24 free fermions in a floor plan of eleven rectangles

A · · ·
B C D E
F G H I
J K · ·

The lettered columns are 3, 1, 3 and 1 wide, and the rows, from the top, 2, 1, 1 and 2 high. Spinless fermions fill the lowest 24 levels λₙ of the continuum −∇² in their union, which has hard walls. Bound each level and the total energy. Is Weyl's two-term formula a bound?

Bounds are rounded outwards (lower ones down, upper ones up). Gaps and percentages come from the printed numbers.

With area 30, the Li–Yau bound on the sum is 2π×24²/30 ≥ 120.6. Cutting the region into rectangles, and freeing each side that isn't entirely wall, lowers every level. A rectangle's levels are π² times the sum of (half-waves/length)² along x and y:

piece | size | hard on | levels/π²
A | 3×2 | left, right, top | (1/3)² + (1/4)² = 25/144; (2/3)² + (1/4)² = 73/144; (1/3)² + (3/4)² = 97/144; (2/3)² + (3/4)² = 145/144; 1 + (1/4)² = 17/16; too high: 1 + (3/4)² = 25/16
BCFGJK | 4×4 | left, bottom | (1/8)² + (1/8)² = 1/32; (1/8)² + (3/8)² = 5/32; (3/8)² + (1/8)² = 5/32; (3/8)² + (3/8)² = 9/32; (1/8)² + (5/8)² = 13/32; (5/8)² + (1/8)² = 13/32; (3/8)² + (5/8)² = 17/32; (5/8)² + (3/8)² = 17/32; (1/8)² + (7/8)² = 25/32; (5/8)² + (5/8)² = 25/32; (7/8)² + (1/8)² = 25/32; (3/8)² + (7/8)² = 29/32; (7/8)² + (3/8)² = 29/32; too high: (5/8)² + (7/8)² = 37/32
DEHI | 4×2 | right, bottom, top | (1/8)² + (1/2)² = 17/64; (3/8)² + (1/2)² = 25/64; (5/8)² + (1/2)² = 41/64; (1/8)² + 1 = 65/64; (7/8)² + (1/2)² = 65/64; (3/8)² + 1 = 73/64; too high: (5/8)² + 1 = 89/64

Hard partitions raise every level:

piece | size | levels/π²
A | 3×2 | (1/3)² + (1/2)² = 13/36; (2/3)² + (1/2)² = 25/36; (1/3)² + 1 = 10/9; 1 + (1/2)² = 5/4; (2/3)² + 1 = 13/9; too high: 1 + 1 = 2
BCFGJK | 4×4 | (1/4)² + (1/4)² = 1/8; (1/4)² + (1/2)² = 5/16; (1/2)² + (1/4)² = 5/16; (1/2)² + (1/2)² = 1/2; (1/4)² + (3/4)² = 5/8; (3/4)² + (1/4)² = 5/8; (1/2)² + (3/4)² = 13/16; (3/4)² + (1/2)² = 13/16; (1/4)² + 1 = 17/16; 1 + (1/4)² = 17/16; (3/4)² + (3/4)² = 9/8; (1/2)² + 1 = 5/4; 1 + (1/2)² = 5/4; too high: (3/4)² + 1 = 25/16
DEHI | 4×2 | (1/4)² + (1/2)² = 5/16; (1/2)² + (1/2)² = 1/2; (3/4)² + (1/2)² = 13/16; (1/4)² + 1 = 17/16; (1/2)² + 1 = 5/4; 1 + (1/2)² = 5/4; too high: (3/4)² + 1 = 25/16

Crouzeix–Raviart levels μₙ on triangles of diameter at most h give 1/λₙ ≤ 1/μₙ + (0.1893h)² (Liu). This proves λ₂₆ ≥ 14, which lets the Lehmann–Goerisch method turn 25 piecewise polynomial Ritz functions into lower bounds. Level by level, there are four lower bounds and two upper ones:

n | ≥ cut | ≥ enclosing 8×6 box | ≥ Liu | ≥ Lehmann | ≤ Ritz | ≤ partitioned
1 | 0.30 | 0.42 | 0.97 | 0.97520 | 0.97522 | 1.24
2 | 1.54 | 0.89 | 1.93 | 1.93536 | 1.93537 | 3.09
3 | 1.54 | 1.25 | 2.45 | 2.47107 | 2.47109 | 3.09
4 | 1.71 | 1.66 | 3.04 | 3.05067 | 3.05068 | 3.09
5 | 2.62 | 1.71 | 3.21 | 3.22933 | 3.22934 | 3.57
6 | 2.77 | 2.48 | 3.99 | 4.00634 | 4.00635 | 4.94
7 | 3.85 | 2.62 | 4.49 | 4.52272 | 4.52273 | 4.94
8 | 4.00 | 2.74 | 5.08 | 5.11332 | 5.11333 | 6.17
9 | 4.00 | 3.08 | 5.37 | 5.39975 | 5.39976 | 6.17
10 | 5.00 | 3.56 | 5.98 | 6.02442 | 6.02443 | 6.86
11 | 5.24 | 3.85 | 6.69 | 6.73979 | 6.73980 | 8.02
12 | 5.24 | 4.12 | 7.15 | 7.20719 | 7.20721 | 8.02
13 | 6.32 | 4.54 | 7.73 | 7.79162 | 7.79163 | 8.02
14 | 6.64 | 4.93 | 7.99 | 8.06071 | 8.06074 | 10.49
15 | 7.71 | 4.95 | 9.11 | 9.21235 | 9.21240 | 10.49
16 | 7.71 | 5.00 | 9.44 | 9.53621 | 9.53625 | 10.49
17 | 7.71 | 5.77 | 10.02 | 10.13121 | 10.13127 | 10.97
18 | 8.94 | 5.82 | 10.35 | 10.46370 | 10.46376 | 11.11
19 | 8.94 | 6.32 | 10.69 | 10.81584 | 10.81591 | 12.34
20 | 9.93 | 6.64 | 10.82 | 10.93972 | 10.93979 | 12.34
21 | 10.02 | 6.85 | 11.17 | 11.30121 | 11.30131 | 12.34
22 | 10.02 | 7.00 | 11.79 | 11.93221 | 11.93238 | 12.34
23 | 10.48 | 7.47 | 12.19 | 12.33688 | 12.33703 | 12.34
24 | 11.25 | 7.83 | 12.42 | 12.57176 | 12.57228 | 14.26

Below, bracketing sums the cut and partitioned columns, and the finer Liu row and the last row sum theirs. The other rows are separate runs. Rows with a polynomial degree use Lehmann–Goerisch and Ritz, on meshes that are plain or graded towards the re-entrant corners. Liu's totals are compared with the last upper bound.

method | size | total ≥ | total ≤ | gap/upper | time
bracketing | 3 and 3 pieces | 143 | 197 | 27% | –
Liu, h = 0.56 | 820 edges | 153.9 | – | 12% | 0.2 s
Liu, h = 0.14 | 13504 edges | 174.0 | – | 1.0% | 5.3 s
degree 2 | 253 functions | no bound, as Ritz value 25 is 14.22 | 180.7 | – | 20 ms
degree 3 | 592 functions | 174.1 | 176.2 | 1.2% | 80 ms
degree 3, graded | 814 functions | 174.7 | 176.1 | 0.80% | 0.1 s
degree 5, graded | 2956 functions | 175.7685 | 175.7701 | 0.00091% | 0.4 s

With perimeter 28, Weyl's (30λ − 28√λ)/(4π) = n − 1/2 gives 1.26, 1.92, 2.53, 3.11, 3.67, 4.22, 4.76, 5.29, 5.81, 6.33, 6.84, 7.35, 7.85, 8.35, 8.85, 9.35, 9.84, 10.3, 10.8, 11.3, 11.8, 12.3, 12.8, 13.2. It is over 0.6% too high for n = 1, 3, 4, 5, 6, 7, 8, 9, 10, 11, 12, 13, 14, 20, 21, 22, 23 and 24 and over 0.6% too low for n = 2, 15, 16, 17 and 18, so it bounds the levels from neither side. Its total is 180.